Intermediate Hamiltonians for the soft-core Coulomb potential

In the continuum in three dimensions, H = −½∇² + V(r) in atomic units, with V(r) = −1/√(r² + 1). Bound the lowest level E with ℓ = 0 and with ℓ = 1, by splitting off a solvable Coulomb Hamiltonian H₀ and projecting the rest on N functions. Errors, in brackets, are relative to the binding energy.

Bounds are rounded outwards (lower ones down, upper ones up), and the Sturmians' κ and Z in the safe direction. Errors come from the printed numbers.

Write H = H₀ + W with W > 0. By Cauchy–Schwarz, W ≥ Σ|i⟩(B⁻¹)ᵢⱼ⟨j| for any N functions, where Bᵢⱼ = ⟨i|1/W|j⟩. Bazley takes H₀'s lowest eigenstates, so the levels are bounded below by those of an N×N matrix, but capped at the first level of H₀ that is left out. Ritz's upper bound uses ⟨i|W|j⟩ in place of B⁻¹. Integrals and eigenvalues are enclosed in interval arithmetic, and errors are measured from the middle of a validated node count's interval. The tables give that matrix's lowest eigenvalue, the cap, and the resulting bounds.

For ℓ = 0, −0.27489135 < E < −0.27489134, and the next level is between −0.09268 and −0.09267. The base potential −1.05/r leaves W = 1.05/r − 1/√(1 + r²). H₀'s levels begin −0.55125, −441/3200 and −49/800, and its first two reduced radial functions are r e^(−21r/20) and (1 − 21r/40)r e^(−21r/40). In the first, ⟨1/W⟩ ≈ 8.591987, whose inverse 0.116388 replaces ⟨W⟩ ≈ 0.481335. For N = 2, with normalized functions, B ≈ [[8.59199, −8.00512], [−8.00512, 89.2009]] and B⁻¹ ≈ [[0.127007, 0.0113979], [0.0113979, 0.0122335]].
N | matrix's lowest | cap | lower | Ritz | lower, next level
1 | −0.4349 | −441/3200 | −0.435 (58%) | −0.069 (75%) | −0.1379 (49%)
2 | −0.4247 | −49/800 | −0.425 (55%) | −0.215 (22%) | −0.1252 (35%)
3 | −0.4217 | −441/12800 | −0.422 (54%) | −0.222 (19%) | −0.1240 (34%)
4 | −0.4204 | −0.02205 | −0.421 (53%) | −0.224 (19%) | −0.1236 (33%)
6 | −0.4194 | −9/800 | −0.420 (53%) | −0.226 (18%) | −0.1232 (33%)

The deeper base −5.2/r, tuned for N = 6, has the levels −13.52, −3.38 and −338/225. In its lowest state, ⟨1/W⟩ ≈ 0.0594597, whose inverse 16.8181 replaces ⟨W⟩ ≈ 26.0870. For N = 2, with normalized functions, B ≈ [[0.0594597, −0.0240716], [−0.0240716, 0.260652]] and B⁻¹ ≈ [[17.4713, 1.61350], [1.61350, 3.98554]].
N | matrix's lowest | cap | lower | Ritz | lower, next level
1 | 3.298 | −3.38 | −3.38 (1130%) | 12.6 (4680%) | −3.38 (3550%)
2 | −0.0458 | −338/225 | −1.51 (449%) | 0.155 (156%) | −1.51 (1530%)
3 | −0.27109 | −0.845 | −0.845 (207%) | −0.250 (9.1%) | −0.845 (812%)
4 | −0.28098 | −0.5408 | −0.541 (97%) | −0.2709 (1.5%) | −0.541 (484%)
6 | −0.28105 | −338/1225 | −0.2811 (2.3%) | −0.2712 (1.3%) | −0.276 (198%)
The cap sets the lower bound on E at N = 1, 2, 3 and 4.

Bound Coulomb states are not complete, but the Sturmians Sₙ, which are r e^(−κr) times Laguerre polynomials orthonormal in the weight 1/r, are. With a base −Z/r, they make H₀ + ½κ² diagonal, with entries κ(n + 1) − Z for n = 0, 1, …. Projecting W on Sₙ/r then proves E ≥ −½κ² if that diagonal plus B⁻¹ is positive, and no omitted entry is negative. Any Z ≥ 1 keeps W positive, and Z is taken about as large as the omitted entries allow. The Ritz column uses its own κ, at which −½κ² is its result. For N = 1, κ = 0.7444 and Z = 1.48 give the entries −0.7356 and 0.0088, and B⁻¹ ≈ 0.735606 lifts the first to 6.0×10⁻⁶. For N = 2, κ = 0.74165 and Z = 2.2 give the entries −1.45835, −0.7167 and 0.02495. Then B ≈ [[0.67569277, −0.082035705], [−0.082035705, 0.72319972]], and the sum [[0.0422793, 0.170223], [0.170223, 0.685353]] has determinant 3.8×10⁻⁷.
N | κ | Z | lower | Sturmian Ritz | time
1 | 0.7444 | 1.48 | −0.2771 (0.80%) | −0.247 (10%) | 0.2 s
2 | 0.74165 | 2.2 | −0.27503 (0.050%) | −0.2732 (0.62%) | 0.5 s
3 | 0.741493 | 2.9 | −0.274906 (0.0053%) | −0.27471 (0.066%) | 0.8 s
4 | 0.7414769 | 3.7 | −0.2748940 (0.00097%) | −0.274875 (0.0059%) | 1.1 s
From below, one Sturmian beats the best result with six bound states.

For ℓ = 1, −0.113024193 < E < −0.113024192, and the next level is between −0.05207 and −0.05206. With the base −1.05/r, H₀'s levels begin −441/3200, −49/800 and −441/12800, and its first two reduced radial functions are r²e^(−21r/40) and (1 − 7r/40)r²e^(−7r/20). In the first, ⟨1/W⟩ ≈ 68.2439, whose inverse 0.0146533 replaces ⟨W⟩ ≈ 0.0298574. For N = 2, with normalized functions, B ≈ [[68.2439, −36.2117], [−36.2117, 221.448]] and B⁻¹ ≈ [[0.0160456, 0.00262381], [0.00262381, 0.00494478]].
N | matrix's lowest | cap | lower | Ritz | lower, next level
1 | −0.1232 | −49/800 | −0.124 (9.7%) | −0.1079 (4.5%) | −0.0613 (18%)
2 | −0.12187 | −441/12800 | −0.1219 (7.9%) | −0.1101 (2.6%) | −0.0563 (8.1%)
3 | −0.12143 | −0.02205 | −0.1215 (7.5%) | −0.1105 (2.2%) | −0.0558 (7.2%)
4 | −0.12122 | −49/3200 | −0.1213 (7.3%) | −0.1107 (2.1%) | −0.0557 (7.0%)
6 | −0.12103 | −441/51200 | −0.1211 (7.1%) | −0.1108 (2.0%) | −0.0555 (6.6%)

The deeper base −3.8/r, tuned for N = 6, has the levels −1.805, −361/450 and −0.45125. In its lowest state, ⟨1/W⟩ ≈ 0.439611, whose inverse 2.27474 replaces ⟨W⟩ ≈ 2.97700. For N = 2, with normalized functions, B ≈ [[0.4396115, −0.1690351], [−0.1690351, 1.155848]] and B⁻¹ ≈ [[2.41027, 0.352486], [0.352486, 0.916714]].
N | matrix's lowest | cap | lower | Ritz | lower, next level
1 | 0.4697 | −361/450 | −0.803 (610%) | 1.18 (1140%) | −0.803 (1440%)
2 | −0.0696 | −0.45125 | −0.452 (300%) | −0.044 (61%) | −0.452 (768%)
3 | −0.11122 | −0.2888 | −0.289 (156%) | −0.1095 (3.1%) | −0.289 (455%)
4 | −0.1130938 | −361/1800 | −0.201 (78%) | −0.11290 (0.11%) | −0.201 (286%)
6 | −0.1131058 | −361/3200 | −0.113106 (0.072%) | −0.112934 (0.080%) | −0.1129 (117%)
The cap sets the lower bound on E at N = 1, 2, 3 and 4.

With Sturmians, the entries are κ(n + 2) − Z. For N = 1, κ = 0.47614 and Z = 1.42 give the entries −0.46772 and 0.00842, and B⁻¹ ≈ 0.467733 lifts the first to 0.000013. For N = 2, κ = 0.47558 and Z = 1.9 give the entries −0.94884, −0.47326 and 0.00232. Then B ≈ [[1.0520534, −0.044394582], [−0.044394582, 1.0473519]], and the sum [[0.0033853, 0.040362], [0.040362, 0.48324]] has determinant 6.8×10⁻⁶.
N | κ | Z | lower | Sturmian Ritz | time
1 | 0.47614 | 1.42 | −0.11336 (0.30%) | −0.1118 (1.1%) | 0.2 s
2 | 0.47558 | 1.9 | −0.113089 (0.057%) | −0.11274 (0.25%) | 0.6 s
3 | 0.475491 | 2.3 | −0.113046 (0.019%) | −0.112931 (0.082%) | 0.9 s
4 | 0.475458 | 2.8 | −0.1130302 (0.0053%) | −0.112990 (0.030%) | 1.1 s
6 | 0.4754466 | 3.8 | −0.11302474 (0.00048%) | −0.1130187 (0.0049%) | 1.8 s
From below, two Sturmians beat the best result with six bound states.